Ground-state bootstrap of a double well coupled to three harmonic modes

On the whole of ℝ⁴, with ħ = 1, H = ½(p_x² + p_y² + p_z² + p_w²) + V and
  V = (x² − 2)² + 0.5(y − x)² + (z − x/2)² + 2(w − z)².
Bound the ground energy E₀ on both sides.

Bounds, including derived ones, are rounded outwards (lower ones down, upper ones up). Widths, growth factors and percentages come from the printed numbers, and keep two significant digits.

Expanded, V = x⁴ − 3.25x² − xy − xz + 0.5y² + 3z² − 4zw + 2w² + 4. The ground state is invariant under (x, y, z, w) → (−x, −y, −z, −w). The partial derivatives of V are
  V_x = 4x³ − 6.5x − y − z
  V_y = −x + y
  V_z = −x + 6z − 4w
  V_w = −4z + 4w
Stationarity, ⟨[H, O]⟩ = 0, gives
  O = xp_x: ⟨p_x²⟩ = 4⟨x⁴⟩ − 6.5⟨x²⟩ − ⟨xy⟩ − ⟨xz⟩
  O = yp_y: ⟨p_y²⟩ = −⟨xy⟩ + ⟨y²⟩
  O = zp_z: ⟨p_z²⟩ = −⟨xz⟩ + 6⟨z²⟩ − 4⟨zw⟩
  O = wp_w: ⟨p_w²⟩ = −4⟨zw⟩ + 4⟨w²⟩
  O = xp_y − yp_x: −4⟨x³y⟩ − ⟨x²⟩ + 7.5⟨xy⟩ + ⟨y²⟩ + ⟨yz⟩ = 0
  O = xp_z − zp_x: −4⟨x³z⟩ − ⟨x²⟩ + 12.5⟨xz⟩ − 4⟨xw⟩ + ⟨yz⟩ + ⟨z²⟩ = 0
So E₀ = ⟨ε⟩, with ε = 3x⁴ − 6.5x² − 2xy − 2xz + y² + 6z² − 8zw + 4w² + 4.

Every state has ⟨O†O⟩ ≥ 0, and the ground state also has ⟨O†[H, O]⟩ ≥ 0, as O cannot lower its energy. For O = ∂_x + W, with a polynomial W, these are ⟨P⟩ ≥ 0 and ⟨N⟩ ≥ 0, where
  P = xV_x + W² − W_x, N = ½V_xx − 2WV_x + 0.5|∇W|², and likewise in the other variables.

From below:
  O = ∂_x + 0.95x − 0.56y − 0.37z − 0.17w: P₁ = 4x⁴ − 5.5975x² − 2.064xy − 1.703xz − 0.323xw + 0.3136y² + 0.4144yz + 0.1904yw + 0.1369z² + 0.1258zw + 0.0289w² − 0.95
  O = ∂_y − 0.56x + 0.75y − 0.1z − 0.08w: P₂ = 0.3136x² − 1.84xy + 0.112xz + 0.0896xw + 1.5625y² − 0.15yz − 0.12yw + 0.01z² + 0.016zw + 0.0064w² − 0.75
  O = ∂_z − 0.37x − 0.1y + 2.1z − w: P₃ = 0.1369x² + 0.074xy − 2.554xz + 0.74xw + 0.01y² − 0.42yz + 0.2yw + 10.41z² − 8.2zw + w² − 2.1
  O = ∂_w − 0.17x − 0.08y − z + 1.6w: P₄ = 0.0289x² + 0.0272xy + 0.34xz − 0.544xw + 0.0064y² + 0.16yz − 0.256yw + z² − 7.2zw + 6.56w² − 1.6
  ε − 0.5P₁ − 0.5P₂ − 0.5P₃ − 0.5P₄ = x⁴ − 3.94095x² − 0.0986xy − 0.0975xz + 0.0187xw + 0.05375y² − 0.0022yz − 0.0072yw + 0.22155z² − 0.3709zw + 0.20235w² + 6.7
This equals 2.6 + Σ vᵀGv, where the positive pivots of G's Gaussian elimination show that it is a sum of squares:
  v = (x², 1), G = [1, −2.015475; −2.015475, 4.1], pivots ≈ 1.0, 0.038
  v = (w, z, y, x), G = [0.20235, −0.18545, −0.0036, 0.00935; −0.18545, 0.22155, −0.0011, −0.04875; −0.0036, −0.0011, 0.05375, −0.0493; 0.00935, −0.04875, −0.0493, 0.09], pivots ≈ 0.20, 0.052, 0.053, 0.0065
Hence E₀ ≥ 2.6.

Give weight 1 to x and weight 2 to y, z, w and each momentum. Both conditions, for all O up to a total weight, and stationarity, for products of two such O, form a semidefinite program in the moments. Its least and greatest ⟨H⟩ bound E₀, and its duals are checked exactly. The width between the bounds is relative to the zero-point energy, E₀ − min V ≈ 4.40.

constraints | free moments | lower | upper | width | seconds
⟨V⟩ with position moments only | 11 | 0 | none | — | 0.02
weight 2, without ⟨O†[H, O]⟩ ≥ 0 | 8 | 2.79 | none | — | 0.02
weight 2 (10 operators) | 8 | 2.79 | 5.55 | 0.63 | 0.05
weight 3 (18 operators) | 24 | 4.17 | 5.55 | 0.31 | 0.09
weight 4 (54 operators) | 62 | 4.3999 | 4.417 | 0.0039 | 2
weight 5 (90 operators) | 172 | 4.40183 | 4.4046 | 6.3×10⁻⁴ | 14

Trial states give E₀ ≤ 4.69 (Hartree product) and E₀ ≤ 4.40198 (26 oscillator states a variable). The bootstrap's upper bound passes the first at weight 4.

With constraints left out at weight 4, each bound's distance from the opposite end of the best interval, [4.40183, 4.40198], grows by the factor in brackets:

restriction | lower | upper
no O above weight 2 mixes variables | 4.346 (×27) | 4.92 (×34)
⟨O†O⟩ only without momenta | 3.12 (×620) | 4.91 (×33)
⟨O†[H, O]⟩ ≥ 0 only to weight 3, stationarity kept | 4.17 (×110) | 5.55 (×76)
no O of weight 4 acts on y | 4.3931 (×4.3) | 4.433 (×2.1)
no O of weight 4 acts on w | 4.390 (×5.8) | 4.53 (×8.4)

The same constraints bound other means. The further columns are uncertified.

mean of | certified at weight 4 | a loose optimum at weight 2, without ⟨O†[H, O]⟩ ≥ 0 | Hartree product state
x² | [1.678, 1.712] | 2.01 | 1.72
y² | [2.006, 2.081] | 2.11 | 2.08
z² | [0.682, 0.701] | 0.71 | 0.60
w² | [0.768, 0.789] | 0.79 | 0.64
xy | [1.537, 1.595] | 1.71 | 1.58
zw | [0.554, 0.574] | 0.58 | 0.39
yw | [0.750, 0.790] | 0.79 | 0.79
x⁴ | [3.730, 3.825] | 4.03 | 3.85
p_x² | [1.701, 1.781] | 0.50 | 1.81

The covariance of x and y is in [1.537, 1.595], so they are correlated. A Gaussian with variances 0.13, 0.5, 0.2 and 0.25, centred at (−1.3, −1.3, −0.63, −0.63), gives E₀ ≤ 4.730, above the best upper bound by 7.5% of the zero-point energy. The harmonic approximation min V + ½Σω, with min V ≈ 0 and ω ≈ 0.92, 0.98, 3.01, 4.20, gives 4.555, which is provably too high.